A band-filling lower bound for the Hubbard model on the square lattice at n = 3/4

Spin-½ electrons move on an infinite two-dimensional lattice. The bond vectors, in the lattice basis, are (1,0), (0,1). Each site has four bonds.

  H = −Σ_bonds t T_ij + Σ_sites U d_i,

with T_ij = Σ_σ (c†_iσ c_jσ + h.c.), n_i = n_i↑ + n_i↓ and d_i = n_i↑ n_i↓. Here t = 1 and U = 16. There are n = 3/4 electrons per site, and e is the ground-state energy per site. How well does Pauli's principle for the Hubbard operators bound e?

Bounds are rounded outwards (lower ones down, upper ones up). Gaps and percentages come from the printed numbers.

All sites are equivalent, so a ground state averaged over lattice symmetries and spin rotations has ⟨n_iσ⟩ = 3/8. Split c_σ into ξ_σ = c_σ(1 − n_−σ) and η_σ = c_σ n_−σ. Their mean anticommutators are 5/8 and 3/8, with no cross term. On a site Σ_σ η†η = 2d and ξ†η = 0, so for any μ and λ, H − μN is a quadratic form in (ξ, η). Each level ε of the hopping matrix gives it the block [[ε − μ, ε − λ], [ε − λ, ε − μ + 8]]. Since 0 ≤ A†A ≤ {A, A†} for any sum A of these operators, the matching block of occupations lies between 0 and diag(5/8, 3/8). Its least energy f is the sum of the negative eigenvalues of that diagonal matrix times the form's block. They solve E² − τE + D = 0, with τ the product's trace and D its determinant. With both spins,
  e ≥ 0.75μ + 2 avg f(ε),
where avg is the mean over the levels.

The band is ε = −2 cos k₁ − 2 cos k₂. Let w sum the products of t over the walks of j steps from the origin to each site. By j:
    1: 1 on (−1,0), (0,−1), (0,1), (1,0). Σw² = 4.
    2: 4 on (0,0); 2 on (−1,−1), (−1,1), (1,−1), (1,1); 1 on (−2,0), (0,−2), (0,2), (2,0). Σw² = 36.
    3: 9 on (−1,0), (0,−1), (0,1), (1,0); 3 on (−2,−1), (−2,1), (−1,−2), (−1,2), (1,−2), (1,2), (2,−1), (2,1); 1 on (−3,0), (0,−3), (0,3), (3,0). Σw² = 400.
    4: 36 on (0,0); 24 on 4 sites; 16 on 4 sites; 6 on 4 sites; 4 on 8 sites; 1 on 4 sites. Σw² = 4900.
    5: 100 on 4 sites; 50 on 8 sites; 25 on 4 sites; 10 on 8 sites; 5 on 8 sites; 1 on 4 sites. Σw² = 63504.
    6: 400 on (0,0); 300 on 4 sites; 225 on 4 sites; 120 on 4 sites; 90 on 8 sites; 36 on 4 sites; 20 on 4 sites; 15 on 8 sites; 6 on 8 sites; 1 on 4 sites. Σw² = 853776.
The moment M_j = avg ε^j is (−1)^j w at the start, and M_2j = Σw². So M_2 = 4, M_4 = 36, M_6 = 400 and M_8 = 4900, and odd ones vanish.

A site's |t| add up to 4, so x = ε/4 lies in [−1, 1], and any polynomial p(x) ≤ f there gives a bound. It suffices that p ≤ 0, p ≤ τ and p² − τp + D ≥ 0, which exact root isolation confirms. The mean of x^j is M_j/4^j, shown rounded where it is long.
  μ = 0.4, λ = −1.6: τ = ε + 2.6, D = 0.9375ε − 1.3125, p = −1.245x² + 1.499x − 0.452, and 0.3 + 2(−0.452 − 1.245 × 0.25) gives e ≥ −1.2265.
  μ = 0.2, λ = −1.4: τ = ε + 2.8, D = 1.125ε − 0.825, p = 0.548x⁴ + 0.106x³ − 1.733x² + 1.386x − 0.308, and 0.15 + 2(−0.308 − 1.733 × 0.25 + 0.548 × 0.14063) gives e ≥ −1.1784.
  μ = 0.2, λ = −1.3: τ = ε + 2.8, D = 1.171875ε − 195/256, p = −0.797x⁶ + 0.235x⁵ + 1.654x⁴ − 0.141x³ − 2.136x² + 1.448x − 0.272, and 0.15 + 2(−0.272 − 2.136 × 0.25 + 1.654 × 0.14063 − 0.797 × 25/256) gives e ≥ −1.1525.
For the last, with each entry rounded from its exact value:
ε | τ | D | roots | f | p
−4 | −1.200 | −5.449 | −3.010, 1.810 | −3.010 | −3.093
−3 | −0.200 | −4.277 | −2.171, 1.971 | −2.171 | −2.174
−2 | 0.800 | −3.105 | −1.407, 2.207 | −1.407 | −1.429
−1 | 1.800 | −1.934 | −0.756, 2.556 | −0.756 | −0.759
0 | 2.800 | −0.762 | −0.250, 3.050 | −0.250 | −0.272
1 | 3.800 | 0.410 | 0.111, 3.689 | 0 | −0.039
2 | 4.800 | 1.582 | 0.356, 4.444 | 0 | −0.001
3 | 5.800 | 2.754 | 0.522, 5.278 | 0 | −0.010
4 | 6.800 | 3.926 | 0.637, 6.163 | 0 | −0.009

Upper bounds come from trial states. Uncorrelated sites, filled at random so as to minimize just the on-site terms, have energy 0. A Hartree–Fock state (local spins up to 0.38, a net spin of 0.38 per site) gives e ≤ −0.6563. Separate strips holding 7/8 of the bonds, in matrix-product states of bond dimension 120, give e ≤ −0.7335. A gap is the distance from a lower bound to −0.7335, relative to the energy 0.7335 gained over the uncorrelated sites.

Higher degrees use longer walks:
highest degree allowed | μ | λ | lower bound | gap | seconds
2 | 0.4 | −1.6 | −1.2265 | 67% | 0.2
4 | 0.2 | −1.4 | −1.1784 | 61% | 0.1
6 | 0.2 | −1.3 | −1.1525 | 57% | 0.2
8 | 0.17 | −1.24 | −1.1412 | 56% | 0.2
12 | 0.22 | −1.2 | −1.1271 | 54% | 0.3
16 | 0.18 | −1.19 | −1.1210 | 53% | 0.4
24 | 0.16 | −1.18 | −1.1164 | 52% | 0.7

Bounding the two parts of H separately gives −1.5699 for the free band (at degree 24) and 0 for the on-site term, a gap of 114%. The table's last row closes 54% of that. With λ = μ, so that no multiple of ξ†η = 0 is added to H − μ Σ c†c, degree 24 gives −1.2470 in place of −1.1164.

Anderson's bound instead spreads one cell of H − μN over equivalent terms of an operator h on the sites 00 01 02 10 11 12, numbered from 1, and takes its lowest level over all particle numbers. Sites are named by position, so 10 is the site at (1,0). The best weights, at μ = 2.07, round to
  h = −1.16(T_12 + T_23 + T_45 + T_56)/4 − 0.42(T_14 + T_36)/2 − 0.42 T_25 + 7.81(d_1 + d_3 + d_4 + d_6)/4 + 8.19(d_2 + d_5)/2 − 0.97(n_1 + n_3 + n_4 + n_6)/4 − 1.1(n_2 + n_5)/2.
With 0, 1, 2, … electrons the lowest levels are about 0.00, −1.20, −2.02, −2.40, −2.621, −2.622, −2.595, −1.04, 0.64, 2.50, 4.41, 7.82, 11.86. The proved minimum gives e ≥ −2.6220 + 2.07 × 0.75 = −1.0695. A separate certificate, not shown, has less rounded coefficients, and its own minimum over all particle numbers gives −1.0690.
Below, U varies, and new upper bounds are from mean-field states.
U | separate parts | degree 24 | cluster | upper bound
4 | −1.5699 | −1.2889 | −1.5043 | −0.9956
8 | −1.5699 | −1.1947 | −1.2708 | −0.7290
16 | −1.5699 | −1.1164 | −1.0690 | −0.7335
32 | −1.5699 | −1.0632 | −0.9437 | −0.6563
64 | −1.5699 | −1.0319 | −0.8840 | −0.6563
The cluster beats the degree-24 bound at U = 16, 32 and 64.

Result: −1.0690 ≤ e ≤ −0.7335, a gap of 46%. The lower bound comes from the separate certificate for the cluster. The best mean-field energy found, −0.6563, is too high by 0.0772 to 0.4127.